Replacing the long-range repulsion in a 12-dot piece of the triangular lattice by a short-range lower bound

The dots, with one orbital each, lie on a triangular grid:

 1   2   3   4   5   6   7
       8   9          10  11
        12

The 17 nearest-neighbour bonds are 1–2–…–7, 8–9, 10–11, 2–8, 3–8, 3–9, 4–9, 6–10, 7–10, 7–11, 8–12 and 9–12. The Hamiltonian is H = −t Σ hᵢⱼ + U Σ nᵢ↑nᵢ↓ + Σ Vᵢⱼnᵢnⱼ, where hᵢⱼ = Σσ (c†ᵢσ cⱼσ + h.c.) hops along a bond. Here t = 1 and U = 8, so energies are in units of t. The last sum has each pair of dots once. At r spacings apart, Vᵢⱼ is 3/r rounded to 0.01.

E₀ is the lowest energy of this finite extended Hubbard model with four electrons. How much of the repulsion can a short-range model keep, while staying below it as an operator?

Bounds are rounded outwards (lower ones down, upper ones up), and the uniform repulsion W is rounded down. Errors come from the printed numbers.

Up to one-body terms the repulsion is ½Σᵢⱼ Vᵢⱼnᵢnⱼ, with Vᵢᵢ = U. Some of its rows are:
dot 1: 8.00, 3.00, 1.50, 1.00, 0.75, 0.60, 0.50, 1.73, 1.13, 0.54, 0.46, 1.13
dot 2: 3.00, 8.00, 3.00, 1.50, 1.00, 0.75, 0.60, 3.00, 1.73, 0.65, 0.54, 1.50
dot 3: 1.50, 3.00, 8.00, 3.00, 1.50, 1.00, 0.75, 3.00, 3.00, 0.83, 0.65, 1.73
dot 4: 1.00, 1.50, 3.00, 8.00, 3.00, 1.50, 1.00, 1.73, 3.00, 1.13, 0.83, 1.50
dot 5: 0.75, 1.00, 1.50, 3.00, 8.00, 3.00, 1.50, 1.13, 1.73, 1.73, 1.13, 1.13
dot 6: 0.60, 0.75, 1.00, 1.50, 3.00, 8.00, 3.00, 0.83, 1.13, 3.00, 1.73, 0.87

Put xᵢ = nᵢ − ρᵢ, with ρ = (0.24, 0.37, 0.32, 0.16, 0.17, 0.44, 0.46, 0.36, 0.33, 0.43, 0.49, 0.23) rounded from the density of H's numerical ground state, so that Σxᵢ = 0; all eigenvalues below are on such neutral vectors. If V − W is positive semidefinite on them, dropping ½x·(V − W)x can only lower the energy. This is Onsager's argument, and it leaves the repulsion W and a one-body potential. The simpler model's ground state, tried in the full H, also gives an upper bound. A uniform on-site W can be as large as V's least eigenvalue, 3.902, whose charge pattern is (0.07, −0.14, 0.33, −0.49, 0.48, −0.48, 0.25, −0.14, 0.12, 0.18, −0.19, −0.001). With W = 3.9, the dropped term's mean in H's numerical ground state is spread over V's eigenvectors as follows.

eigenvalue v | ⟨x²⟩ along it | ½(v − 3.9)⟨x²⟩
3.902 | 0.2857 | 0.0003
4.124 | 0.3372 | 0.038
4.257 | 0.3434 | 0.061
4.402 | 0.2870 | 0.072
4.975 | 0.3420 | 0.184
5.088 | 0.3017 | 0.179
5.863 | 0.2716 | 0.267
6.623 | 0.2302 | 0.313
7.967 | 0.1758 | 0.357
9.202 | 0.1470 | 0.390
14.529 | 0.0227 | 0.121

A small semidefinite program then chooses, for each of three ranges, a W that is positive semidefinite on neutral vectors and makes that mean nearly least, and V − W ⪰ 0 is checked exactly after rounding. The longest-ranged W is not shown. The table has each entry where some W isn't 0.

dot or pair | V | W on-site | W up to one bond
1 | 8.00 | 5.84 | 6.47
2 | 8.00 | 3.34 | 6.31
3 | 8.00 | 4.06 | 5.81
4 | 8.00 | 3.49 | 5.94
5 | 8.00 | 4.20 | 5.51
6 | 8.00 | 3.00 | 5.31
7 | 8.00 | 4.87 | 6.35
8 | 8.00 | 4.25 | 5.63
9 | 8.00 | 4.31 | 5.53
10 | 8.00 | 4.99 | 6.00
11 | 8.00 | 4.02 | 6.67
12 | 8.00 | 4.60 | 6.50
1–2 | 3.00 | 0 | 1.59
2–3 | 3.00 | 0 | 1.14
2–8 | 3.00 | 0 | 1.04
3–4 | 3.00 | 0 | 1.09
3–8 | 3.00 | 0 | 0.86
3–9 | 3.00 | 0 | 0.84
4–5 | 3.00 | 0 | 1.22
4–9 | 3.00 | 0 | 0.92
5–6 | 3.00 | 0 | 0.90
6–7 | 3.00 | 0 | 0.95
6–10 | 3.00 | 0 | 0.78
7–10 | 3.00 | 0 | 1.23
7–11 | 3.00 | 0 | 1.59
8–9 | 3.00 | 0 | 1.05
8–12 | 3.00 | 0 | 1.24
9–12 | 3.00 | 0 | 1.18
10–11 | 3.00 | 0 | 1.47

Each interacting model's energy is certified by Cholesky factorization in every spin sector, in about 2.3 s. The best determinant found, which breaks spin symmetry with |n↑ − n↓| up to 0.45, gives −1.462, which is 0.732 above the last row's upper bound. Errors are measured from that bound, as shares of this correlation energy.

W | largest eigenvalue of V − W | dropped term's mean in H's state | Σ⟨nᵢ↑nᵢ↓⟩ in the simpler model | E₀ ≥ | E₀ ≤ | lower bound's error
none (Hartree) | 14.53 | 7.334 | 0.87 | −11.913 | 7.701 | 1328%
uniform on-site | 10.63 | 1.982 | 0.09 | −4.775 | −1.111 | 353%
on-site | 10.31 | 1.508 | 0.10 | −4.094 | −1.301 | 260%
up to one bond | 5.41 | 0.320 | 0.09 | −2.568 | −2.047 | 51%
up to two bonds | 1.89 | 0.123 | 0.11 | −2.321 | −2.190 | 17%
all of V | 0.00 | 0.000 | 0.11 | −2.195 | −2.194 | –

A lower bound loses the dropped mean plus whatever the simpler model gains by relaxing: in the row “uniform on-site”, 1.982 + 0.599 = 2.581. Cutting V off in the fluctuations x, while keeping the one-body potential, isn't safe. Taking U alone or U and the bonds' Vᵢⱼ as W leaves least eigenvalues of −4.10 and −3.70 in V − W, and gives energies of about 1.295 and −1.855, both above E₀.